The equation of state of the Hubbard model with exchange on a chain with triangles, four-rings and four sites per cell

Spin-½ electrons move on an infinite one-dimensional lattice with sites A, B, C and D in each cell. Each cell's bonds, with the far end's cell offset in brackets, are of five types:
  α: A–C, B–D
  β: A–D, B–C
  γ: C–D
  δ: B–A(1)
  ζ: D–C(1)
Coordination numbers are 3 for A and B, and 4 for C and D.

  H = Σ_bonds [−t T_ij + J S_i·S_j] + Σ_sites U d_i,

with T_ij = Σ_σ (c†_iσ c_jσ + h.c.), n_i = n_i↑ + n_i↓, d_i = n_i↑ n_i↓ and S_i the spin at i. Here t = 1, J = −0.4 and U = 2. Let e(n) be the ground-state energy per site at n electrons per site. What do bounds on it prove about the chemical potential, the charge gap at n = 5/4 and phase separation?

Bounds are rounded outwards (lower ones down, upper ones up), and the lines' intercepts down. Percentages come from the printed numbers.

Lower bounds come from Anderson's argument. In a symmetry-averaged state equivalent terms have equal means, so one cell of H − μ Σ n_i has the same mean as any cluster operator h with the same total coefficient for each type of term. That mean is at least the lowest level of h over all particle numbers, or the sum of these if several clusters share h. The equivalent sites are A ~ B and C ~ D. The coefficients are optimized on the sites B0 C0 D0 A1 (I) and B0 D0 A1 C1 (II), and then on A0 B0 C0 D0 A1 B1 C1 D1, in 6 s a point. Sites are named by position, so B1 is site B of cell 1. Upper bounds are from matrix-product states of bond dimension up to 56. The gap between the two is given relative to the energy that the upper bound gains over uncorrelated sites, filled at random so as to minimize just the on-site terms.

At n = 5/4, with sites numbered from 1 as listed, the coefficients on four sites, at μ = 2.55, round to
  h on I = −1.06 T_13 − 2 T_12 − T_23 − 0.78 T_14 − 0.46 S_1·S_3 − 0.8 S_1·S_2 − 0.4 S_2·S_3 − 0.83 S_1·S_4 + 3.95 d_1 + 0.32 d_4 + 1.15 d_2 − 0.33 d_3 − 4.7 n_1 − 0.56 n_4 − 2.13 n_2 − 0.4 n_3.
  h on II = −0.94(T_12 + T_34)/2 − 0.22 T_13 − T_24 − 0.34(S_1·S_2 + S_3·S_4)/2 + 0.43 S_1·S_3 − 0.4 S_2·S_4 − 0.27(d_1 + d_3)/2 + 3.18(d_2 + d_4)/2 + 0.16(n_1 + n_3)/2 − 2.57(n_2 + n_4)/2.
With 0, 1, 2, … electrons the lowest levels are about 0.00, −6.22, −10.61, −11.54, −12.096, −12.095, −12.099, −11.85, −10.49 on I; 0.00, −2.38, −4.01, −4.14, −4.282, −4.282, −4.283, −3.38, −1.91 on II. The proved minima give e ≥ [−12.0993 − 4.2828 + 2.55 × 5]/4 ≥ −0.909. A separate certificate, not shown, has less rounded coefficients, and its own minima over all particle numbers give −0.908.

The table's other lower bounds, including all those on 8 sites, come from separate certificates that are not shown. Unless stated otherwise, what follows uses the better lower bound in each row. Each certificate holds at every density, as a line of slope μ below e(n).
n | lower bound, 4 sites | lower bound, 8 sites | upper bound | uncorrelated sites | gap | the better bound's line
1/4 | −0.891 | −0.848 | −0.789 | 0 | 7.5% | −0.053 − 3.18n
1/2 | −1.594 | −1.272 | −1.209 | 0 | 5.2% | −0.764 − 1.016n
3/4 | −1.672 | −1.321 | −1.232 | 0 | 7.2% | −1.489 + 0.223n
1 | −1.394 | −1.100 | −1.009 | 0 | 9.0% | −2.303 + 1.203n
5/4 | −0.908 | −0.695 | −0.604 | 0.500 | 8.2% | −3.42 + 2.18n
3/2 | −0.113 | −0.009 | 0.024 | 1.000 | 3.4% | −4.793 + 3.189n
7/4 | 0.859 | 0.896 | 0.927 | 1.500 | 5.4% | −6.225 + 4.069n
Exactly, e(0) = 0 and e(2) = 2.

Since e is convex, its slopes on either side of n lie between those of any chords to a lower and a higher density. The best chords give:
  n = 1/4: μ ≥ (−0.848 − 0)/0.25 ≥ −3.40 and μ ≤ (−1.209 + 0.848)/0.25 ≤ −1.44
  n = 1/2: μ ≥ (−1.272 + 0.789)/0.25 ≥ −1.94 and μ ≤ (−1.232 + 1.272)/0.25 ≤ 0.16
  n = 3/4: μ ≥ (−1.321 + 1.209)/0.25 ≥ −0.45 and μ ≤ (−1.009 + 1.321)/0.25 ≤ 1.25
  n = 1: μ ≥ (−1.100 + 1.232)/0.25 ≥ 0.52 and μ ≤ (−0.604 + 1.100)/0.25 ≤ 1.99
  n = 5/4: μ ≥ (−0.695 + 1.009)/0.25 ≥ 1.25 and μ ≤ (0.024 + 0.695)/0.25 ≤ 2.88
  n = 3/2: μ ≥ (−0.009 + 0.604)/0.25 ≥ 2.38 and μ ≤ (0.927 + 0.009)/0.25 ≤ 3.75
  n = 7/4: μ ≥ (0.896 − 0.024)/0.25 ≥ 3.48 and μ ≤ (2 − 0.896)/0.25 ≤ 4.42
The charge gap at n = 5/4, the jump of the slope, is at most 2.88 − 1.25 = 1.63. Chords cannot show that it is positive.

If two densities coexist, e is linear between them. That rules out these pairs, and any that enclose them:
  0 and 1/2: mixed with weights 1/2 and 1/2, they have energy at least −0.636, but e(1/4) ≤ −0.789;
  1/4 and 3/4: mixed with weights 1/2 and 1/2, they have energy at least −1.085, but e(1/2) ≤ −1.209;
  1/2 and 1: mixed with weights 1/2 and 1/2, they have energy at least −1.186, but e(3/4) ≤ −1.232;
  3/4 and 5/4: mixed with weights 1/2 and 1/2, they have energy at least −1.008, but e(1) ≤ −1.009;
  1 and 3/2: mixed with weights 1/2 and 1/2, they have energy at least −0.555, but e(5/4) ≤ −0.604;
  5/4 and 7/4: mixed with weights 1/2 and 1/2, they have energy at least 0.100, but e(3/2) ≤ 0.024;
  3/2 and 2: mixed with weights 1/2 and 1/2, they have energy at least 0.995, but e(7/4) ≤ 0.927.

At a given μ the density minimizes e − μn. A line a + sn and a trial value Φ of e − μn then require a + (s − μ)n ≤ Φ.
  At μ = −1.5 the state with n = 1/2 reaches −0.459, so n ≥ (−0.459 + 0.053)/(−3.18 + 1.5) ≥ 0.24 and n ≤ (−0.459 + 1.489)/(0.223 + 1.5) ≤ 0.60.
  At μ = −0.5 the state with n = 1/2 reaches −0.959, so n ≥ (−0.959 + 0.764)/(−1.016 + 0.5) ≥ 0.37 and n ≤ (−0.959 + 1.489)/(0.223 + 0.5) ≤ 0.74.
  At μ = 1 the state with n = 1 reaches −2.009, so n ≥ (−2.009 + 1.489)/(0.223 − 1) ≥ 0.66 and n ≤ (−2.009 + 3.420)/(2.18 − 1) ≤ 1.20.
  At μ = 2.5 the state with n = 5/4 reaches −3.729, so n ≥ (−3.729 + 2.303)/(1.203 − 2.5) ≥ 1.09 and n ≤ (−3.729 + 4.793)/(3.189 − 2.5) ≤ 1.55.